Glauber dynamics of a soft Widom–Rowlinson mixture on the three-leg tube

Every site of the three-leg tube (each site has 2 leg bonds and 2 rung bonds) has a particle A or B, or none (0). A configuration's weight has a factor 1/4 per bond that joins A to B and 1/3 per particle. At rate 1 each site is redrawn given the rest. Bound the generator's least nonzero decay rate Δ, for all large periodic systems whose length is a multiple of 6 cells.

All bounds and ranges are rounded outwards (lower limits down, upper ones up). The percentage width comes from the printed bounds.

Dobrushin's bound. A one-site difference between two coupled copies heals at rate 1. It spreads to a neighbour no faster than its influence, the total variation by which it changes that neighbour's law. So Δ ≥ 1 − Σ influence. Throughout, outside neighbours are treated as independent, even if shared or adjacent, which only adds cases. A site's law, as one neighbour (the partner) changes, with one row for each value of its odds, up to symmetry:
other neighbours | odds A:0:B without the partner | odds if the partner is A, 0, B | influence (decimals rounded up)
leg bond:
leg A, rung 0B | 1:12:1 | 4:48:1, 1:12:1, 1:48:4 | 3/53
leg A, rung AB | 4:48:1 | 16:192:1, 4:48:1, 1:48:1 | 591/10450
leg 0, rung 00 | 1:3:1 | 4:12:1, 1:3:1, 1:12:4 | 3/17
leg A, rung 00 | 4:12:1 | 16:48:1, 4:12:1, 1:12:1 | 159/910
leg A, rung A0 | 16:48:1 | 64:192:1, 16:48:1, 4:48:1 | 0.1736
leg A, rung AA | 64:192:1 | 256:768:1, 64:192:1, 16:192:1 | 0.1733
rung bond:
leg A0, rung B | 1:12:1 | 4:48:1, 1:12:1, 1:48:4 | 3/53
leg AA, rung B | 4:48:1 | 16:192:1, 4:48:1, 1:48:1 | 591/10450
leg 00, rung 0 | 1:3:1 | 4:12:1, 1:3:1, 1:12:4 | 3/17
leg A0, rung 0 | 4:12:1 | 16:48:1, 4:12:1, 1:12:1 | 159/910
leg AA, rung 0 | 16:48:1 | 64:192:1, 16:48:1, 4:48:1 | 0.1736
leg AA, rung A | 64:192:1 | 256:768:1, 64:192:1, 16:192:1 | 0.1733
Here 1 − (2·3/17 + 2·3/17) gives Δ ≥ 5/17.

Pairs. Minus the generator is a sum H of projectors hₓ = 1 − (conditional average over site x), which commute unless adjacent, so H² ≥ H + Σ{h,h′} over bonds. Also {h,h′} ≥ −c(h + h′), with c the two sites' maximal correlation given the rest. The largest distinct values:
bond | their odds without each other | joint weights | c²
leg | 1:3:1, 1:3:1 | [[4,12,1], [12,36,12], [1,12,4]] | 9/289
rung | 1:3:1, 1:3:1 | [[4,12,1], [12,36,12], [1,12,4]] | 9/289
So the largest c on each bond equals the largest influence, and this gains nothing on Dobrushin.

Clusters. A semidefinite program shares the products in H² among the bonds and the connected sets of k sites, so that each set's Σb{h,h′} + Σah is ≥ 0 for every boundary. Then Δ ≥ 1 − Σa, summed over the sets that contain a site.
k | shapes | boundary cases | Δ ≥ (each a constant) | Δ ≥ (each a depends on the neighbours) | unknowns in the latter | seconds
2 | 2 | 110 | 0.294 | 0.337 | 60 | 0.3
3 | 3 | 1096 | 0.362 | 0.410 | 282 | 46
Without the positive products of non-neighbours, k = 3 gives 0.395.

Upper bound. Δ ≤ ⟨H²⟩/⟨H⟩ for any test function. Take Σεₓuₓ, with u = 1, 0, −1 on A, 0, B and ε of one sign. With dₓ = hₓuₓ, the ratio is 1 + 2Σ_bonds Re(ε*ε′)⟨dd′⟩/Σ_sites |ε|²⟨d²⟩. Each average lies between its extremes over all boundary conditions of a surrounding patch:
patch | ⟨d²⟩ | ⟨dd′⟩ leg | ⟨dd′⟩ rung | Δ ≤
8 sites (0.05 s) | 0.251 to 0.3 | −0.0426 to −0.0298 | −0.0415 to −0.0296 | 0.604
10 sites (0.08 s) | 0.257 to 0.276 | −0.0384 to −0.0308 | −0.0358 to −0.0307 | 0.555
12 sites (0.5 s) | 0.26 to 0.27 | −0.035 to −0.0318 | −0.0339 to −0.0309 | 0.536
Per cell, the last is 1 + (−6·0.0318 − 6·0.0309)/(3·0.27). So 0.410 ≤ Δ ≤ 0.536, a width of 24% of the upper bound.